Bounds on the magnetization curve of the spin-1/2 Heisenberg antiferromagnet on the Shastry–Sutherland lattice, J = (1, 1/2)

Spins 1/2 sit on the infinite Shastry–Sutherland lattice (a square lattice with orthogonal diagonal dimers, equivalent to the tiling 3².4.3.4). Its 2D cell has four sites (A1 to A4), and A2(−1,0) is A2 shifted by (−1,0) cells. Each cell's ten bonds form two symmetry classes:
class 1, J₁ = 1: A1–A2, A1–A2(−1,0), A1–A3, A1–A3(0,1), A2–A4, A2–A4(0,1), A3–A4, A3–A4(−1,0) (making a connected net)
class 2, J₂ = 1/2: A1–A4(−1,1), A2–A3 (making dimers)
H = Σ J Sᵢ·Sⱼ − h Σ Sᶻᵢ counts each bond once, with ħ = 1. Bound the ground-state energy per site e at every h ≥ 0, and the field h* at which all spins become polarized.

Decimal bounds and ranges are rounded outwards (lower ends down, upper ends up). Gaps and the trial energy's size come from the rounded bounds.

Let c₁, c₂ be the mean of ⟨S·S⟩ over each class, and m that of ⟨Sᶻ⟩. Then e = 2c₁ + (1/4)c₂ − hm. A piece with total spin T has Tᶻ ≤ T, so any rising line under its levels, plotted against T, is an operator inequality in Tᶻ. Averaged over the piece's symmetry copies, it holds for these means in any state. S₁, S₂, … are a piece's spins as listed, and a sum of spins shares its letter with its quantum number.

The bond A1–A2 has levels −3/4, 1/4 at T = 0, 1, so c₁ ≥ max[−3/4, 2m − 3/4].
The bond A1–A4(−1,1) likewise gives c₂ ≥ max[−3/4, 2m − 3/4].
(a) On the triangle {A1, A2, A3}, T = S₁+S₂+S₃ gives S₁·S₂ + S₁·S₃ + S₂·S₃ = (1/2)T(T+1) − 9/8. Its lowest level for each T is −3/4, 3/4 at T = 1/2, 3/2, and Tᶻ averages to 3m. So
  2c₁ + c₂ ≥ max[−3/4, (9/2)m − 3/2].
(b) On the square {A1, A4, A2, A3} (opposite corners first), K = S₁+S₂, L = S₃+S₄ and T = K+L give K·L = (1/2)T(T+1) − (1/2)L(L+1) − (1/2)K(K+1). Its lowest level for each T is −2, −1, 1 at T = 0, 1, 2, and Tᶻ averages to 4m. So
  4c₁ ≥ max[−2, 4m − 2, 8m − 3].
(c) On the 5-site piece {A1, A2(−1,0), A3(0,1), A2, A3}, K = S₄+S₅, L = S₂+S₃+K and T = S₁+L give 2S₁·L + S₄·S₅ = T(T+1) − L(L+1) + (1/2)K(K+1) − 3/2. Its lowest level for each T is −11/4, −11/4, 9/4 at T = 1/2, 3/2, 5/2, and Tᶻ averages to 5m. So
  8c₁ + c₂ ≥ max[−11/4, 25m − 41/4].

Minimizing e under these, with c₁ ≤ 1/4, c₂ ≤ 1/4 and |m| ≤ 1/2, gives a broken line:
h | optimal c₁, c₂ | optimal m | e ≥
0 to 21/8 | −1/3, −1/12 | 1/6 | −11/16 − (1/6)h
21/8 to 33/8 | −1/4, 1/8 | 1/4 | −15/32 − (1/4)h
above 33/8 | 1/4, 1/4 | 1/2 | 9/16 − (1/2)h
As e is concave in h, and its slope is at least −1/2, only the corners need proof, each by a positive combination of the inequalities:
  h = 0: e = (1/4)(8c₁ + c₂) ≥ −11/16
  h = 21/8: e = (1/8)(4c₁ + 2c₂ − 9m) + (3/2)(c₁ − m) ≥ −3/8 − 3/4 = −9/8
  h = 33/8: e = (3/2)(c₁ − 2m) + (1/8)(4c₁ + 2c₂ − 9m) ≥ −9/8 − 3/8 = −3/2

Trial states give upper bounds. In the cone state the spins have azimuth 0° at A1, 180° at A2, 180° at A3, 0° at A4 in every cell, and one polar angle θ. So e ≤ −(7/16) sin²θ + (9/16) cos²θ − (1/2)h cos θ, which is least at cos θ = (1/4)h, up to 1.
State 1 has A1 and A4 down and the rest up: c₁ = −1/4, c₂ = 1/4 and m = 0, so e ≤ −7/16.
State 2 has all spins up: c₁ = 1/4, c₂ = 1/4 and m = 1/2, so e ≤ 9/16 − (1/2)h.

The pieces are added one at a time below. Gaps are relative to 0.437, the size of the trial energy at h = 0. The last column is what the inequalities allow once e is at most the trial energy, before that is rounded.
h | e ≥ from bonds | with (a) | with (b) | with (c) | e ≤ | gap | m over its saturated value
0 | −1.688 | −0.938 | −0.938 | −0.688 | −0.437 (state 1) | 57% | ≤ 0.52
1 | −1.688 | −1.063 | −0.938 | −0.855 | −0.500 (cone) | 81% | ≤ 0.64
2 | −1.688 | −1.188 | −1.021 | −1.021 | −0.687 (cone) | 76% | ≤ 0.77
3 | −1.688 | −1.313 | −1.219 | −1.219 | −1.000 (cone) | 50% | 0.20 to 0.89
4 | −1.688 | −1.480 | −1.469 | −1.469 | −1.437 (state 2) | 7.3% | 0.45 to 1.00

Above h = 33/8 the lower bound equals the polarized state's energy, so h* ≤ 33/8. The cone is lower than that state up to h = 4. So 4.000 ≤ h* ≤ 4.125.